Limits on short-range order in an alloy on the 1/5-depleted square lattice

The infinite 1/5-depleted square lattice consists of the integer points (x, y) with x + 2y not divisible by 5, with metric R² = x² + y². A fraction θ of the sites hold solute atoms (n = 1), and the rest host atoms (n = 0). Each symmetry class of pairs has a mean P = ⟨nᵢnⱼ⟩ and a Warren–Cowley parameter α = (P − θ²)/(θ − θ²).

class | R² | example | pairs per site
1 | 1 | (1,0) to (2,0) | 1
1′ | 1 | (0,1) to (1,1) | 1/2
2 | 2 | (1,0) to (0,1), ends share no class-1 neighbours | 1

Bound α₂ from both sides, over all arrangements with (θ, α₁, α₁′) = (1/2, −0.75, 0.05), (1/3, 0.5, 0.75), (1/2, −0.4, −0.8), (1/4, −0.2, 0.15) or (1/6, 0.2, −0.2).

An inequality that holds in every state of a small cluster can be averaged over all the cluster's symmetry images. That makes it a linear constraint on the moments (θ, P₁, P₁′, P₂) in any configuration, periodic or not. Below, a, b, c, … are the values on a cluster's sites, in order, and brackets give the classes of their pairs. Coexisting domains of periodic structures attain any weighted mean of their moments.

For (1/2, −0.75, 0.05), P = (1 + α)/4.
Trivially P₁ ≥ 0, so α₁ ≥ −1. Let I be solute atoms only where 2x − y ≡ 2, 3 mod 5 (4-site cell), with moments (1/2, 0, 1/2, 0). Pure I attains it.
On the pair a (1,0), b (2,0) [in class 1], L₁ = ⟨b(1−a)⟩ = θ − P₁ ≥ 0.
P₁ = θ − L₁ ≤ 1/2, so α₁ ≤ 1. Let II be the pure host, with moments (0, 0, 0, 0). Let III be the pure solute, with moments (1, 1, 1, 1). The mixture (1/2) II + (1/2) III attains it.

Now fix α₁ = −0.75, so that P₁ = 1/16.
Trivially P₁′ ≥ 0, so α₁′ ≥ −1. Let IV be solute atoms only where x + y ≡ 0 mod 2 (8-site cell), with moments (1/2, 0, 0, 1/2). Let V be solute atoms only where 4x + 3y ≡ 1, 3, 6, 8, 11, 13, 18, 19, 23, 24 mod 25 (20-site cell), with moments (1/2, 1/4, 0, 1/4). The mixture (3/4) IV + (1/4) V attains it.
On (0,1), (1,1) [in class 1′], L₂ = ⟨b(1−a)⟩ = θ − P₁′ ≥ 0.
P₁′ = θ − L₂ ≤ 1/2, so α₁′ ≤ 1. The mixture (1/16) II + (7/8) I + (1/16) III attains it.

Now fix α₁′ = 0.05, so that P₁ = 1/16 and P₁′ = 21/80.
On the right triangle a (1,0), b (0,1), c (1,1) [ac in class 1; bc in 1′; ab in 2], the integer N = a+b+c has ⟨N⟩ = 3θ and ⟨N²⟩ = 3θ + 2P₁ + 2P₁′ + 2P₂, so (N−1)(N−2) ≥ 0 gives L₃ = 1 − 3θ + P₁ + P₁′ + P₂ ≥ 0.
P₂ = 3θ + L₃ − 1 − P₁ − P₁′ ≥ 7/40, so α₂ ≥ −3/10. Let VI be solute atoms only where 3x + y ≡ 1, 2, 8, 9 mod 10 (8-site cell), with moments (1/2, 1/2, 0, 0). The mixture (7/20) IV + (21/40) I + (1/8) VI attains it.
On the sites of L₃, (a−b+c)(a−b+c−1) ≥ 0 gives L₄ = θ + P₁ − P₁′ − P₂ ≥ 0.
P₂ = θ + P₁ − P₁′ − L₄ ≤ 3/10, so α₂ ≤ 1/5. The mixture (1/16) II + (19/40) IV + (2/5) I + (1/16) III attains it. These bounds on α₂ span 25% of a lone pair's range, −1 to 1.

For (1/3, 0.5, 0.75), P = (1 + 2α)/9, so P₁ = 2/9 and P₁′ = 5/18.
On the sites of L₃, (a+b−c)(a+b−c−1) ≥ 0 gives L₅ = θ − P₁ − P₁′ + P₂ ≥ 0.
P₂ = P₁ + P₁′ + L₅ − θ ≥ 1/6, so α₂ ≥ 1/4. The mixture (1/2) II + (2/9) I + (1/9) VI + (1/6) III attains it.
P₂ = θ + P₁ − P₁′ − L₄ ≤ 5/18, so α₂ ≤ 3/4. The mixture (5/9) II + (1/9) IV + (1/9) I + (2/9) III attains it. These bounds on α₂ span 33% of a lone pair's range, −1/2 to 1. They rule out α₂ = 0.

For (1/2, −0.4, −0.8), P = (1 + α)/4, so P₁ = 3/20 and P₁′ = 1/20.
P₂ = 3θ + L₃ − 1 − P₁ − P₁′ ≥ 3/10, so α₂ ≥ 1/5. The mixture (3/5) IV + (1/10) I + (3/10) VI attains it.
On the sites of L₃, (b+c−a)(b+c−a−1) ≥ 0 gives L₆ = θ − P₁ + P₁′ − P₂ ≥ 0.
P₂ = θ − P₁ + P₁′ − L₆ ≤ 2/5, so α₂ ≤ 3/5. The mixture (1/20) II + (7/10) IV + (1/5) VI + (1/20) III attains it. These bounds on α₂ span 20% of a lone pair's range, −1 to 1. They rule out α₂ = 0.

For (1/4, −0.2, 0.15), P = (1 + 3α)/16, so P₁ = 1/40 and P₁′ = 29/320.
Trivially P₂ ≥ 0, so α₂ ≥ −1/3. Let VII be solute atoms only where 2x − y ≡ 1, 4, 8, 12 mod 15 (12-site cell), with moments (1/3, 0, 0, 0). The mixture (117/320) II + (129/320) VII + (29/160) I + (1/20) VI attains it.
P₂ = θ + P₁ − P₁′ − L₄ ≤ 59/320, so α₂ ≤ 13/20. The mixture (21/40) II + (51/160) IV + (21/160) I + (1/40) III attains it. These bounds on α₂ span 74% of a lone pair's range, −1/3 to 1.

For (1/6, 0.2, −0.2), P = (1 + 5α)/36, so P₁ = 1/18 and P₁′ = 0.
Trivially P₂ ≥ 0, so α₂ ≥ −1/5. The mixture (5/9) II + (1/3) VII + (1/9) VI attains it.
P₂ = θ − P₁ + P₁′ − L₆ ≤ 1/9, so α₂ ≤ 3/5. The mixture (2/3) II + (2/9) IV + (1/9) VI attains it. These bounds on α₂ span 67% of a lone pair's range, −1/5 to 1.

The searches whose results were kept took under 0.01 s, with candidate clusters and inequalities already listed.